Stability against breakup of charges (−1, −2, +2, +2, −1) of masses (3, 3, 2, 1.5, 1) in a plane

Five point charges move in a continuous plane, with H = Σ pᵢ²/2mᵢ + Σᵢ<ⱼ qᵢqⱼ/rᵢⱼ and ħ = 1. Particles 1 to 5 have charges −1, −2, +2, +2, −1 and masses 3, 3, 2, 1.5, 1. E is the bottom of the spectrum, at zero total momentum. Labels such as 13 name groups of particles. Is there a bound state, and by how much?

All bounds are rounded outwards (lower ones down, upper ones up), with T rounded up. Percentages come from the printed numbers and, except the first trial function's, are rounded down.

By the HVZ theorem the continuum starts at the lowest breakup into two fragments. A trial energy proves binding only against lower bounds on those. A fragment with no attraction counts as 0, and a pair with attraction −g/r and ν = 1/mᵢ + 1/mⱼ has −2g²/ν. Triples are bounded below by a verified local energy (Barta) or by their pairs, and quadruples by a splitting into triples. Upper bounds come from Gaussians or from their own breakups. Rounded outwards:
13: g = 2, ν = 5/6, energy −9.6
14: g = 2, ν = 1, energy −8
23: g = 4, ν = 5/6, energy −38.4
24: g = 4, ν = 1, energy −32
35: g = 2, ν = 1.5, energy [−5.334, −5.333]
45: g = 2, ν = 5/3, energy −4.8
123: [−38.582, −38.403], at least 0.0078% below its pair 23
124: [−32.178, −32.006], at least 0.018% below its pair 24
134: [−9.619, −9.600], not shown to be below its pair 13
135: [−11.704, −11.648], at least 21% below its pair 13
145: [−10.004, −9.963], at least 24% below its pair 14
234: [−40.323, −40.003], at least 4.1% below its pair 23
235: [−38.462, −38.400], not shown to be below its pair 23
245: [−32.070, −32.000], not shown to be below its pair 24
345: [−5.343, −5.333], not shown to be below its pair 35
1234: [−57.087, −49.634]
1235: [−38.568, −38.403]
1245: [−32.212, −32.006]
1345: [−15.807, −14.400]
2345: [−49.116, −45.427]

The breakups are:
fragments | their charges | energy
1234 + 5 | +1, −1 | [−57.087, −49.634]
145 + 23 | 0, 0 | [−48.404, −48.363]
235 + 14 | −1, +1 | [−46.462, −46.400]
2345 + 1 | +1, −1 | [−49.116, −45.427]
135 + 24 | 0, 0 | [−43.704, −43.648]
123 + 45 | −1, +1 | [−43.382, −43.203]
245 + 13 | −1, +1 | [−41.670, −41.600]
234 + 15 | +2, −2 | [−40.323, −40.003]
1235 + 4 | −2, +2 | [−38.568, −38.403]
124 + 35 | −1, +1 | [−37.512, −37.339]
1245 + 3 | −2, +2 | [−32.212, −32.006]
1345 + 2 | +2, −2 | [−15.807, −14.400]
134 + 25 | +3, −3 | [−9.619, −9.600]
345 + 12 | +3, −3 | [−5.343, −5.333]
125 + 34 | −4, +4 | 0
The lowest is 1234 + 5. If the lowest breakup has oppositely charged fragments, their 1/r tail binds them. So it's enough to get below the breakups whose fragments aren't oppositely charged, which lie at or above −48.404 (145 + 23). The fragments 1234 + 5 already do, so the system is bound whatever a trial function gives.

A first trial function is exp(−Σ aᵢⱼrᵢⱼ²), with a₁₃ = 0.074, a₁₄ = 6.0, a₂₃ = 36, a₂₄ = 0.17, a₃₅ = 0.039, a₄₅ = 0.73 and the rest zero. Its kinetic energy is Σaν ≈ (0.074 × 5/6 + 6.0 × 1 + 36 × 5/6 + 0.17 × 1 + 0.039 × 1.5 + 0.73 × 5/3) ≈ 37.5. Each ⟨1/r⟩ is √(2π/Ω), where Ω is the pair's resistance in a network of conductances aᵢⱼ: Ω₁₂ = 3.653, Ω₁₃ = 3.658, Ω₁₄ = 0.1652, Ω₁₅ = 1.470, Ω₂₃ = 0.02773, Ω₂₄ = 3.574, Ω₂₅ = 4.522, Ω₃₄ = 3.580, Ω₃₅ = 4.527, Ω₄₅ = 1.310. The potential energy is 2 × 1.311 − 2 × 1.311 − 2 × 6.167 + 2.067 − 4 × 15.05 − 4 × 1.326 + 2 × 1.179 + 4 × 1.325 − 2 × 1.178 − 2 × 2.190 ≈ −74.8. The total, about −37.3, is 35% short of −57.087.

Sums of such Gaussians, with every aᵢⱼ locally optimized as a random search adds terms, under a growing cap on their widths, give in ball arithmetic the upper bounds U. Margins are relative, and rounded down.
Gaussians | U | margin below −57.087 | below −49.634 (no proof) | seconds
1 | −37.6 | −34.2% | −24.3% | 0.07
4 | −46.5 | −18.6% | −6.32% | 0.3
12 | −47.9 | −16.1% | −3.50% | 1
35 | −51.243 | −10.3% | 3.24% | 2.1
100 | −51.725 | −9.40% | 4.21% | 4.8
300 | −51.838 | −9.20% | 4.44% | 22

The system is bound, as argued above. But U doesn't get below −57.087, so no least binding energy is proved. A separate splitting of H into triples gives E ≥ −62.72, so the binding energy is at most 13.1.

In the last trial state (⟨1/r⟩ is rounded so as to raise the energy, and ⟨r⟩ is uncertified):
pairs | qᵢqⱼ | ⟨1/r⟩ | ⟨r⟩ | ⟨r⟩ of the pair alone
12 | +2 | 5.7328 | 0.276 | –
13 | −2 | 7.1234 | 0.267 | 0.208
14 | −2 | 7.3829 | 0.256 | 0.250
15 | +1 | 2.9867 | 0.560 | –
23 | −4 | 15.787 | 0.139 | 0.104
24 | −4 | 10.167 | 0.223 | 0.125
25 | +2 | 3.2291 | 0.535 | –
34 | +4 | 5.7021 | 0.275 | –
35 | −2 | 3.5523 | 0.532 | 0.375
45 | −2 | 3.7295 | 0.524 | 0.417
Its potential energy is thus V ≤ −103.67, and its kinetic energy is found to be T ≤ 10.655/m₁ + 46.141/m₂ + 36.562/m₃ + 18.725/m₄ + 2.1423/m₅. For other masses the same state, best dilated, gives E ≤ −V²/(4T). That proves binding if it's below each breakup whose fragments don't have opposite charges, since a 1/r tail binds any that do. For a fragment of three or more, lighter particles keep the lower bound, and ones f times as heavy at worst multiply it by f. For example:
change | T | E ≤ | those breakups ≥ | verdict
m₁ × 0.8 | 52.727 | −50.95 | −48.41 (145 + 23) | bound
m₁ × 1.25 | 51.129 | −52.55 | −50.91 (145 + 23) | bound
m₂ × 0.8 | 55.684 | −48.25 | −44.92 (145 + 23) | bound
m₂ × 1.25 | 48.763 | −55.10 | −51.75 (145 + 23) | bound
m₃ × 0.8 | 56.409 | −47.63 | −43.71 (135 + 24) | bound
m₃ × 1.25 | 48.183 | −55.76 | −53.65 (145 + 23) | bound
m₄ × 0.8 | 54.960 | −48.88 | −48.41 (145 + 23) | bound
m₄ × 1.25 | 49.342 | −54.45 | −50.91 (145 + 23) | bound
m₅ × 0.8 | 52.375 | −51.30 | −48.41 (145 + 23) | bound
m₅ × 1.25 | 51.411 | −52.26 | −50.91 (145 + 23) | bound